Hyperradial lower bounds for the N–N–N trimer, with and without a three-body force

Three point particles, N–N–N (N is a nucleon with a spin-averaged force), are at rest in the continuum with no orbital angular momentum, symmetric in their positions. They have ħ²/2m = 20.735, and the model potential
v(r) = 1000 exp(−3r)/r − 512 exp(−1.6r)/r.
A three-body term W exp(−ρ²) depends on the hyperradius, ρ² = Σ|rᵢ − R|², where R is the centre of mass. Energies are in MeV and lengths in fm. Bound the ground-state energy E for W = −50, 0 and 10.

Bounds are rounded outwards (lower ones down, upper ones up), with Hall–Post levels rounded down and the K = 0 averages up. Gaps come from the printed numbers.

Pairs. With its coefficients rounded (the levels use them unrounded), an exact identity for the kinetic energy reads 27.65 (p₁₂² + p₁₃² + p₂₃²), with p₁₂ = (p₁ − p₂)/2 and likewise (Hall–Post). The pairs' lowest levels then give E ≥ 3 × (−3.87) = −11.61 for W ≥ 0, and a negative W can be added at its full depth.

The hyperradial bound. At fixed ρ, let U(ρ) be the lowest level of 20.735(ℒ² + 15/4)/ρ² + Σv, where the hyperangular Laplacian ℒ² is K(K + 4) on harmonics of degree K. Replacing that operator by U can only lower H, so E is above the lowest level of −20.735 d²/dρ² + U plus the three-body term. Truncating the harmonics would overestimate U. Instead, the harmonics left out lend their excess kinetic energy to the pairs, a share γ to each. With P the projector on those kept, v becomes the Schur complement [P(v + γ)⁻¹P]⁻¹ − γ, which underestimates U. Any fixed K fails far out. There one cuts a cap around each pair's collisions, with Neumann edges, and solves that pair alone, which holds for all larger ρ too. Below, the average over shapes is an uncertified overestimate of U, and the rest are lower bounds; a dash leaves it to the caps.
ρ | K = 0 average | K ≤ 6 | K ≤ 16 | K ≤ 36 | K ≤ 96 | caps
0.6 | 363.6 | 287.1 | 296.0 | 296.8 | 296.9 | −195.4
0.9 | 32.21 | −10.25 | −3.29 | −2.82 | −2.76 | −195.4
1.3 | −30.53 | −51.31 | −45.20 | −44.78 | −44.74 | −195.4
1.6 | −29.28 | −42.70 | −37.31 | −36.83 | −36.79 | −195.4
2.2 | −16.40 | −24.13 | −20.29 | −19.56 | −19.50 | −92.08
2.9 | −7.37 | – | −10.95 | −9.87 | −9.77 | −42.97
4 | −2.07 | – | −6.07 | −4.68 | −4.47 | −16.23
6 | 0.01 | – | – | −2.55 | −2.00 | −5.39
10 | 0.31 | – | – | −2.20 | −1.01 | −1.89
19 | 0.15 | – | – | – | – | −0.71
50 | 0.03 | – | – | – | – | −0.42
The well's bottom is at least −45.13, near ρ = 1.3. Concavity in v carries the bounds between grid points, and the radial problem uses a fine step function below them, or below the 15/4 term plus Σ min v where that is higher.

Lower bounds on E, each with its gap to the best upper bound (under Results), relative to that bound's size. Except for Hall–Post, a time covers only that row's new bounds on U, without the radial problem:
method | W = −50 | W = 0 | W = 10 | time
Hall–Post | −61.61 (413%) | −11.61 (28%) | −11.61 (35%) | 0.01 s
caps and min v | −122 (917%) | −117 (1189%) | −116 (1248%) | 5.5 s
K ≤ 6 | −32.3 (169%) | −31.3 (245%) | −31.2 (263%) | 1.7 s
K ≤ 16 | −13.18 (9.8%) | −10.36 (14%) | −9.91 (15%) | 2.5 s
K ≤ 36 | −12.41 (3.4%) | −9.483 (4.4%) | −9.007 (4.7%) | 2.9 s
K ≤ 96 | −12.33 (2.8%) | −9.388 (3.4%) | −8.908 (3.5%) | 8.5 s
At W = 0 the hyperradial bound passes Hall–Post at K ≤ 16.

Temple's bound is not used, as ⟨H²⟩ was not available in closed form. Upper bounds ⟨H⟩ come from sums of correlated Gaussians, each timed from an already tuned start:
W | Gaussians | ⟨H⟩ | time
−50 | 16 | −12.00 | 1 s
−50 | 48 | −12.00 | 9.2 s
0 | 16 | −9.078 | 0.8 s
0 | 48 | −9.080 | 9.6 s
10 | 16 | −8.602 | 1.2 s
10 | 48 | −8.604 | 11 s

Results. The deepest pair is in [−0.3587, −0.3586]. For W = −50, −12.33 ≤ E ≤ −12.00 (the trial state's rms ρ is 2.39); a function of ρ alone reaches −6.1. For W = 0, −9.388 ≤ E ≤ −9.080 (the trial state's rms ρ is 2.68); a function of ρ alone reaches −4.28. For W = 10, −8.908 ≤ E ≤ −8.604 (the trial state's rms ρ is 2.74); a function of ρ alone reaches −3.99.